The anatomy of a DQG certificate for septet Fe₂, (14e, 10o)

The bond length is set to 2.02 Å. H is the Coulomb Hamiltonian of 14 electrons in the 10 natural orbitals of a ⁷Au CASSCF/cc-pVDZ solution, with 19 inner orbitals (6 ag, 2 b₂g, 2 b₃g, 5 b₁u, 2 b₂u, 2 b₃u) kept full. This finite model is defined by its integrals in double precision, and its lower bounds say nothing about the continuum.

Orbitals (D2h labels; main atomic weights):
1 (ag): δ; Fe 3d 100%
2 (ag): σ; Fe 3d 100%
3 (b₂u), 4 (b₃u): π; Fe 3d 99%
5 (b₁u): δ*; Fe 3d 100%
6 (b₂g), 7 (b₃g): π*; Fe 3d 100%
8 (b₁u): σ*; Fe 3d 100%
9 (au): δ*; Fe 3d 100%
10 (b₁g): δ; Fe 3d 100%

The determinant Φ with occupations |2222111111⟩ and unpaired spins up lies at −2524.3627 hartree. E is H's lowest septet eigenvalue, in millihartree (mEh) from there, and −E will be called the correlation energy. Which spin and symmetry blocks of the D, Q and G conditions carry the lower bound, and which squares hold its slack?

Energy bounds are rounded outwards (lower ones down, upper ones up). The gaps and percentages that follow come from the printed numbers, except the channels' shares in Φ and Ψ, which are rounded to add up to 100%.

⟨H⟩ is linear in the one- and two-electron density matrices (the moments), so its minimum under conditions that every state obeys is a lower bound, here certified in interval arithmetic. The minimizing moments are called the optimum. With annihilators a, occupations n = a†a and their total N, ⟨B†B⟩ ≥ 0 for any linear combination B of monomials aa (D), a†a† (Q) or a†a (G). For aaa (T1) or a†aa (T2), the three-electron terms cancel in ⟨B†B + BB†⟩ ≥ 0. T2′ is ⟨B†B + CC†⟩ ≥ 0, where C is of type a†aa and B adds single annihilators to it. The moments are averaged over the septet (Φ's and Ψ's below, too), and obey the sum rules ⟨S²⟩ = 12 and ⟨X(N − 14)⟩ = 0 for X = 1 or a†a. So the 14 electrons form 22 singlet and 69 triplet pairs, and the 6 holes 0 and 15. The singlet operators are P(p,q) = (a_p↑a_q↓ + a_q↑a_p↓)/√2, P(p,p) = a_p↑a_p↓ and C(p,q) = (a†_p↑a_q↑ + a†_p↓a_q↓)/√2, and the triplets are represented by R(p,q) = a_p↑a_q↑ and M(p,q) = a†_p↑a_q↓. Each condition thus splits into a singlet and a triplet channel, which are matrices with a row for each operator.

Full CI (26 ⁷Au functions) gives a state Ψ with the leading weights |2222111111⟩ 0.550, |1111222211⟩ 0.115, |1221221111⟩ 0.056, |1212212111⟩ 0.056, |2121121211⟩ 0.042, |2112112211⟩ 0.042 and occupations 1.725, 1.715, 1.706, 1.706, 1.318, 1.270, 1.270, 1.248, 1.025, 1.017. With such a weight, Φ may lie well above the Hartree–Fock determinant, which would make relative gaps look smaller. Another septet lies only about 6.4 mEh higher, so an optimum may resemble a mixture of states more than Ψ. Ψ proves E ≤ −356.49 and is numerically exact, so a lower bound's gap to that is its own slack. DQG gives E ≥ −409.8 in 0.1 s, a gap of 53.31 mEh, or 15% of the correlation energy.

The multipliers found write H − L = Σ w B†B, with L the bound and w ≥ 0 in mEh, up to the sum rules and the spin average. So in Φ the squares add up to −L = 409.8 mEh. These are the largest, with the leading terms of each normalized B (all such details are uncertified).
block | terms of B that annihilate Φ | its other terms | w | ⟨B†B⟩ in Φ | product
G singlet B₁u | 0.36 C(3,7) + 0.36 C(4,6) − 0.36 C(2,8) + … | 0.30 C(5,1) − 0.26 C(8,2) + 0.25 C(6,4) + 0.25 C(7,3) | 2588 | 0.14 | 362
That is 88% of the sum.

In Ψ they add up to the gap, and the bound would be exact if every B annihilated Ψ. These are the largest there.
block | terms of B that annihilate Φ | its other terms | w | ⟨B†B⟩ in Ψ | product
G singlet B₁u | 0.62 C(2,8) + 0.47 C(1,5) − 0.40 C(10,9) + … | 0.21 C(5,1) − 0.17 C(6,4) − 0.17 C(7,3) + 0.13 C(8,2) | 83.7 | 0.098 | 8.20
G singlet B₂g | 0.40 C(4,8) − 0.38 C(4,5) − 0.37 C(3,9) + … | −0.22 C(6,1) − 0.18 C(9,3) − 0.16 C(5,4) + … | 82.4 | 0.079 | 6.51
G singlet B₃g | 0.40 C(3,8) + 0.38 C(3,5) − 0.37 C(4,9) + … | 0.22 C(7,1) − 0.18 C(9,4) + 0.16 C(5,3) + … | 82.4 | 0.079 | 6.51
G singlet Ag | none above 0.01 | 0.45 C(8,8) − 0.39 C(5,5) − 0.38 C(9,9) + 0.37 C(2,2) − 0.37 C(1,1) + … | 96.6 | 0.060 | 5.80
That is 51% of the sum.

Each channel's share of those two sums, over all its squares before rounding, and the bound without it:
channel | rows | in Φ | in Ψ | E ≥ without it | factor on the gap
D singlet | 55 | < 1% | < 1% | −409.8 | ×1.00
D triplet | 45 | < 1% | < 1% | −409.8 | ×1.00
Q singlet | 55 | < 1% | < 1% | −561 | ×3.84
Q triplet | 45 | < 1% | 1% | −409.9 | ×1.00
G singlet | 100 | 100% | 99% | −1873 | ×28.4
G triplet | 100 | < 1% | < 1% | −409.8 | ×1.00

Without the G singlet, the optimum violates G, for example on orbitals 2 [σ] and 9 [δ*]. Take B₁ = a†₉↑a₂↑ and B₂ = a†₉↓a₂↓.
rounded mean of | Ψ | optimum
B₁†B₁ = n₂↑(1−n₉↑) = n₂↑ − n₂↑n₉↑ | 0.396 | −0.092
B₂†B₂ = n₂↓(1−n₉↓) = n₂↓ − n₂↓n₉↓ | 0.396 | −0.092
B₁†B₂ = a†₂↑a₉↑a†₉↓a₂↓ = −a†₂↑a†₉↓a₉↑a₂↓ | −0.046 | −0.296
The last column's −0.092 for B₁ is already impossible, and the cross term makes it worse. For B = B₁ + B₂, ⟨B†B⟩ = −0.092 − 0.092 − 2×0.296 = −0.776, against 0.700 in Ψ.

Without the Q singlet, the optimum violates Q, for example on orbitals 2 [σ] and 8 [σ*]. Take B₁ = a†₈↑a†₈↓ and B₂ = a†₂↑a†₂↓.
rounded mean of | Ψ | optimum
B₁†B₁ = (1−n₈↑)(1−n₈↓) = 1 − n₈↑ − n₈↓ + n₈↑n₈↓ | 0.000 | 0.023
B₂†B₂ = (1−n₂↑)(1−n₂↓) = 1 − n₂↑ − n₂↓ + n₂↑n₂↓ | 0.000 | −0.021
B₁†B₂ = a₈↓a₈↑a†₂↑a†₂↓ = a†₂↑a†₂↓a₈↓a₈↑ | 0.000 | −0.231
The last column's −0.021 for B₂ is already impossible, and the cross term makes it worse. For B = B₁ + B₂, ⟨B†B⟩ = 0.023 − 0.021 − 2×0.231 = −0.460, against 0.000 in Ψ.

Dropping a single symmetry block of G gives these lower bounds, and factors on the gap.
symmetry | rows | singlet | triplet
Ag | 14 | −455.4 (×1.86) | −409.8 (×1.00)
B₁g | 12 | −421.2 (×1.21) | −409.8 (×1.00)
B₂g | 12 | −424.8 (×1.28) | −409.8 (×1.00)
B₃g | 12 | −424.8 (×1.28) | −409.8 (×1.00)
Au | 12 | −419.7 (×1.19) | −409.8 (×1.00)
B₁u | 14 | −1846 (×27.9) | −409.8 (×1.00)
B₂u | 12 | −427.0 (×1.32) | −409.8 (×1.00)
B₃u | 12 | −427.0 (×1.32) | −409.8 (×1.00)

Adding three-index channels to DQG, one at a time:
added | rows | E ≥ | gap closed | seconds
T1 doublet | 330 | −409.8 | 0% | 0.3
T1 quartet | 120 | −409.8 | 0% | 0.1
T2′ doublet | 1010 | −373.70 | 68% | 1.5
T2′ quartet | 450 | −409.8 | 0% | 0.3
all four | 1910 | −373.70 | 68% | 2.0